Proving Temple's hypothesis for ¹Σg⁺, ³Σu⁺ and ¹Σu⁺ in BH₂⁵⁺ (line, R = 1 bohr)

Two electrons move in the continuum around fixed nuclei: H(1), B and H(2) lie on a line in that order, with spacing R, where R = 1. In atomic units Ĥ = h₁ + h₂ + 1/r₁₂, with h = −∇²/2 − 1/r_H(1) − 5/r_B − 1/r_H(2). Energies omit the nuclear repulsion, 2·5/1 + 1/2 = 10.5. The point group is D∞h, of whose rotations about the z axis only multiples of 45° are used to sort the states. In each of the sectors ¹Σg⁺ (totally symmetric), ³Σu⁺ (transforming like z) and ¹Σu⁺, the levels are E₀ ≤ E₁ ≤ …, with each multiplet counted once. How much repulsion must a bound on E₁ keep for Temple's inequality to bound E₀?

Bounds are rounded outwards (lower ones and ρ down, upper ones up). Gaps and widths come from the printed numbers, and the gaps are rounded up.

For a normalized ψ of K symmetrized correlated Gaussians, λ = ⟨Ĥ⟩ is an upper bound and r = (Ĥ − λ)ψ is the residual. If λ < ρ ≤ E₁, then (Ĥ − E₀)(Ĥ − ρ) ≥ 0, which gives Temple's E₀ ≥ λ − ‖r‖²/(ρ − λ). Even with half its kinetic energy, h is certified to stay above −29. So with T the electrons' kinetic energy and any s > 0, Ĥ + c ≥ (T + s)/2 for c = 58 + s/2. Dividing the product by Ĥ + c discounts the residual's short wavelengths, and gives the weighted bound E₀ ≥ λ − μ(ρ + c)/(ρ − λ) for a certified μ ≥ 2⟨r|(T + s)⁻¹|r⟩. Both norms are rounded up far enough to cover the rounding of λ.

The states of h below −2.1 are counted by the eigenvalues above 1 of its Birman–Schwinger kernel. Expanding that in 1518 Sturmians, with a bound on the rest, shows that eigenvalue number 15 is at most 0.896, so there are only 14: 4×σg + 2×σu + 2×πu + πg + δg. Gaussian orbitals |i⟩ approximate those, and 3×σg + 2×πu + 2×σu + πg + δg more, marked °, allow for correlation. Bounds on their residuals prove h ≥ Σ eᵢ|i⟩⟨i| − 2.1(1 − P), where P projects on all 27. These are the main ones used below, with their radius about the centre of charge, their mean inverse distance from each kind of centre (which shows where they sit) and their e:

orbital | √⟨r²⟩ | ⟨1/r_H(1)⟩ | ⟨1/r_B⟩ | e
1σg | 0.346 | 1.00 | 5.00 | −14.502
1σu | 0.983 | 1.24 | 1.32 | −5.458
2σg | 1.16 | 1.04 | 1.39 | −4.959
3σg | 1.5 | 0.91 | 0.81 | −2.980
2σu | 2.1 | 0.65 | 0.73 | −2.543
4σg | 2.4 | 0.53 | 0.68 | −2.347
6σg° | 1.7 | 0.78 | 1.56 | −0.511
7σg° | 0.67 | 1.22 | 6.39 | 7.726

Without repulsion a configuration has its bare energy, the sum of its e. A state with an electron outside P is only known to lie above −14.502 − 2.1 = −16.602, a ceiling on every bound from these orbitals. Bazley's projection restores part of the repulsion: by Cauchy–Schwarz, 1/r₁₂ is at least the operator that is (Q r₁₂ Q)⁻¹ on a set Q of configurations and 0 elsewhere, so that replacement lowers every level. A bound is set either by an eigenvalue of the matrix inside Q or by something left outside. Q starts from the lowest two configurations. Each later step adds the lowest one outside if that holds the bound down, and otherwise the one that gains most at that step. The first few give a certificate: with their bare energies D on a diagonal and a rounded matrix M ≥ Q r₁₂ Q, completing squares in D + M⁻¹ − x leaves as many negative ones as there are eigenvalues below x. That is done with the exact M⁻¹ and shown rounded, without terms under 0.0005, and rounding M and x can leave it a little below the table's row for the same configurations. The conclusions use each table's last row, and not these short certificates. Each table also shows how far below λ the two bounds on E₀ fall with that ρ, rounded up.

¹Σg⁺ has 7·8/2 (σg⊗σg) + 4·5/2 (σu⊗σu) + 4·5/2 (πu⊗πu) + 2·3/2 (πg⊗πg) + 2·3/2 (δg⊗δg) = 54 configurations. With K = 128 (24 s), λ = −26.03489787, ‖r‖² = 2.82, s = 20, c = 68 and μ = 1.36×10⁻⁶.

added to Q | its bare energy | ρ set by | ρ | ρ − λ | Temple gap | weighted gap
nothing |  | 1σg 2σg | −19.461 | 6.57389787 | 0.429 | 0.00001005
(1σg)² | −14.502 − 14.502 = −29.004 | 1σg 2σg | −19.461 | 6.57389787 | 0.429 | 0.00001005
1σg 2σg | −14.502 − 4.959 = −19.461 | Q's matrix | −18.520 | 7.51489787 | 0.376 | 0.00000896
1σg 4σg | −14.502 − 2.347 = −16.849 | Q's matrix | −18.484 | 7.55089787 | 0.374 | 0.00000892
1σg 6σg° | −14.502 − 0.511 = −15.013 | Q's matrix | −18.433 | 7.60189787 | 0.371 | 0.00000887
1σg 7σg° | −14.502 + 7.726 = −6.776 | Q's matrix | −18.386 | 7.64889787 | 0.369 | 0.00000883
(1σu)² | −5.458 − 5.458 = −10.916 | Q's matrix | −18.377 | 7.65789787 | 0.369 | 0.00000882
all 54 |  | Q's matrix | −18.315 | 7.71989787 | 0.366 | 0.00000876

Dropping the repulsion already gives ρ > λ. For the first three, with x = −18.486:

rows of M | rows of M⁻¹, to four decimals | diagonal of D + M⁻¹ − x
0.439  −0.136  −0.056 | 2.3903  0.3199  0.1039 | −8.1277
−0.136  1.118  −0.314 | 0.3199  0.9737  0.1435 | −0.0013
−0.056  −0.314  2.256 | 0.1039  0.1435  0.4658 | 2.1028

The quadratic form is about −8.128(v₁ − 0.039v₂ − 0.013v₃)² + 2.104(v₃ + 0.070v₂)² + 0.0009v₂². Outside Q nothing is below 1σg 3σg at −17.482, so E₁ ≥ −18.486, against the table's −18.484.

³Σu⁺ has 7·4 (σg⊗σu) + 4·2 (πu⊗πg) = 36 configurations. With K = 128 (24 s), λ = −18.818269, ‖r‖² = 2.37, s = 20, c = 68 and μ = 6.73×10⁻⁶.

added to Q | its bare energy | ρ set by | ρ | ρ − λ | Temple gap | weighted gap
nothing |  | 1σg 2σu | −17.045 | 1.773269 | 1.34 | 0.000194
1σg 1σu | −14.502 − 5.458 = −19.960 | 1σg 2σu | −17.045 | 1.773269 | 1.34 | 0.000194
1σg 2σu | −14.502 − 2.543 = −17.045 | ceiling | −16.602 | 2.216269 | 1.07 | 0.000157

Dropping the repulsion already gives ρ > λ. For the first two, with x = −16.507:

rows of M | rows of M⁻¹, to four decimals | diagonal of D + M⁻¹ − x
0.997  −0.277 | 1.0439  0.1473 | −2.4091
−0.277  1.963 | 0.1473  0.5302 | −0.0078

The quadratic form is about −2.409(v₁ − 0.061v₂)² + 0.0012v₂². Outside Q nothing is below the ceiling at −16.602, so E₁ ≥ −16.602.

¹Σu⁺ has 7·4 (σg⊗σu) + 4·2 (πu⊗πg) = 36 configurations. With K = 128 (24 s), λ = −18.684403, ‖r‖² = 2.58, s = 20, c = 68 and μ = 9.67×10⁻⁶.

added to Q | its bare energy | ρ set by | ρ | ρ − λ | Temple gap | weighted gap
nothing |  | 1σg 2σu | −17.045 | 1.639403 | 1.58 | 0.000301
1σg 1σu | −14.502 − 5.458 = −19.960 | 1σg 2σu | −17.045 | 1.639403 | 1.58 | 0.000301
1σg 2σu | −14.502 − 2.543 = −17.045 | ceiling | −16.602 | 2.082403 | 1.24 | 0.000239

Dropping the repulsion already gives ρ > λ. For the first two, with x = −16.49:

rows of M | rows of M⁻¹, to four decimals | diagonal of D + M⁻¹ − x
0.933  −0.308 | 1.1309  0.1790 | −2.3391
−0.308  1.946 | 0.1790  0.5422 | −0.0128

The quadratic form is about −2.339(v₁ − 0.077v₂)² + 0.0009v₂². Outside Q nothing is below the ceiling at −16.602, so E₁ ≥ −16.602.

Below, E₀ is enclosed by λ and the smallest gap. Separate Ritz calculations bound E₁ from above. The width of E₀'s enclosure is given relative to the ionization energy (the ion's ground energy, from a separate trial function, less this level's upper bound: −14.501 + 26.034 = 11.533 for ¹Σg⁺, −14.501 + 18.818 = 4.317 for ³Σu⁺, −14.501 + 18.684 = 4.183 for ¹Σu⁺).

sector | leading configurations of E₀ → E₁ (uncertified) | E₀ | width | E₁ | E₁ − E₀
¹Σg⁺ | (1σg)² (99%) → 1σg 2σg (96%) | [−26.03490663, −26.03489787] | 0.000076% | [−18.315, −18.251] | [7.719, 7.784]
³Σu⁺ | 1σg 1σu (98%) → not identified | [−18.818426, −18.818269] | 0.0036% | [−16.602, −16.373] | [2.216, 2.446]
¹Σu⁺ | 1σg 1σu (97%) → not identified | [−18.684642, −18.684403] | 0.0057% | [−16.602, −16.299] | [2.082, 2.386]

The second Ritz value of ψ's Gaussians, −18.208 in ¹Σg⁺, is above E₁ and would be a false ρ. The lowest triplet is ³Σu⁺, as the same methods give ³Σg⁺ ≥ −18.487, ³Πu ≥ −18.116 and at least −16.602 in every other sector.